Three electrons on a sphere around a monopole

Three electrons move on a continuous sphere of radius R = 3 bohr, pierced evenly by five flux quanta (all Landau levels, no Zeeman term). In units of R and ħ²/mR², and with kinetic momenta π, H = Σ½πᵢ² + ΣV over three pairs, with V = 3/r along the chord r. E is the lowest level with S = 1/2, L = 11/2.

Bounds are rounded outwards (lower ones down, upper ones up). Gaps come from the printed numbers.

Shells l = 5/2, 7/2, 9/2, 11/2, … have energies 1.25, 4.75, 9.25, 14.75, … This symmetry first occurs in the configuration (5/2)³, and has 1, 4, 5, 5, 2, 12, 6, … multiplets at kinetic energies 3.75, 7.25, 10.75, 11.75, 14.25, 15.25, 17.25, … So r ≤ 2 gives E ≥ 3.75 + 3 × 1.5 = 8.25.

In Legendre polynomials 1/r = ΣPₖ and r = 4/3 − (4/5)P₁ − (4/21)P₂ − (4/45)P₃ − (4/77)P₄ − … By exchange symmetry and angular momentum J, that state and the first of some other symmetries have these numbers of pairs.
pair | J | ⟨1/r⟩ = ⟨P₀⟩ + ⟨P₁⟩ + … | ⟨r⟩ | S = 1/2, L = 11/2 | S = 3/2, L = 9/2 | S = 1/2, L = 9/2 | S = 1/2, L = 13/2
(5/2)², antisymmetric | 2 | 1 − 23/49 + 1/28 + 29/588 − 1/84 + … = 325/539 | 1700/1001 | 0 | 9/14 | 33/28 | 0
(5/2)², antisymmetric | 4 | 1 + 5/49 − 5/28 − 95/1764 − 1/252 + … = 4199/4851 | 1292/1001 | 3/2 | 33/14 | 9/28 | 3/2
(5/2)², symmetric | 3 | 1 − 11/49 − 29/196 + 79/1764 + 19/1764 + … = 1105/1617 | 1.5366 | 13/18 | 0 | 5/12 | 0
(5/2)², symmetric | 5 | 1 + 25/49 + 25/196 + 25/1764 + 1/1764 + … = 4199/2541 | 0.89959 | 7/9 | 0 | 13/12 | 3/2
For S = 1/2, L = 11/2, first order is 3.75 + 3 × (1.2984 + 0.4935 + 1.2853), so E ≤ 12.982. Bazley's V ≥ Π(ΠV⁻¹Π)⁻¹Π, with Π projecting on this configuration, puts 1/⟨r⟩ for ⟨1/r⟩, giving 3.75 + 3 × (1.1622 + 0.4700 + 0.8646) ≈ 11.240, but the untouched levels start at 7.25, so only that much is proved.

Projecting V + c on all products under a kinetic cut leaves the others above cut − 3c. For example 1/(V + 10.5) ≈ 0.0761 − 0.0123P₁ − 0.00884P₂ − 0.00673P₃ − … Against Rayleigh–Ritz there, relative to the Coulomb shift 7.78:
cut | multiplets | c | lower | upper | gap | time
11.75 | 10 | 0 | 11.421 | 11.626 | 2.6% | 40 ms
17.25 | 29 | 1.9 | 11.479 | 11.553 | 0.95% | 60 ms
23.75 | 68 | 4 | 11.495 | 11.541 | 0.59% | 0.10 s
31.25 | 137 | 6.5 | 11.504 | 11.534 | 0.39% | 0.43 s
43.25 | 279 | 10.5 | 11.509 | 11.531 | 0.28% | 2.3 s
At the last cut c = 0 would give 11.498. Altogether 11.509 ≤ E ≤ 11.531. In the trial state's main configurations, the projected (and trial) state has weight 0.805 (0.794) in (5/2)³, 0.183 (0.192) in (5/2)²(7/2), 0.005 (0.006) in (5/2)(7/2)², 0.003 (0.003) in (5/2)²(9/2) and 0.002 (0.002) in (5/2)(7/2)(9/2), and its pairs average P₁ ≈ −0.070 (−0.073), P₂ ≈ −0.148 (−0.150) and P₃ ≈ −0.008 (−0.009).

The same method encloses those other symmetries' lowest levels.
symmetry | first in | first order | lowest level | against E
S = 3/2, L = 9/2 | (5/2)³ | 3.75 + 3 × (0.3876 + 2.0403) ≈ 11.034 | [10.6414, 10.6449] | 0.8641 to 0.8896 below
S = 1/2, L = 9/2 | (5/2)³ | 3.75 + 3 × (0.7106 + 0.2782 + 0.2847 + 1.7902) ≈ 12.941 | [11.393, 11.436] | 0.073 to 0.138 below
S = 1/2, L = 13/2 | (5/2)³ | 3.75 + 3 × (1.2984 + 2.4787) ≈ 15.081 | [12.530, 12.581] | 0.999 to 1.072 above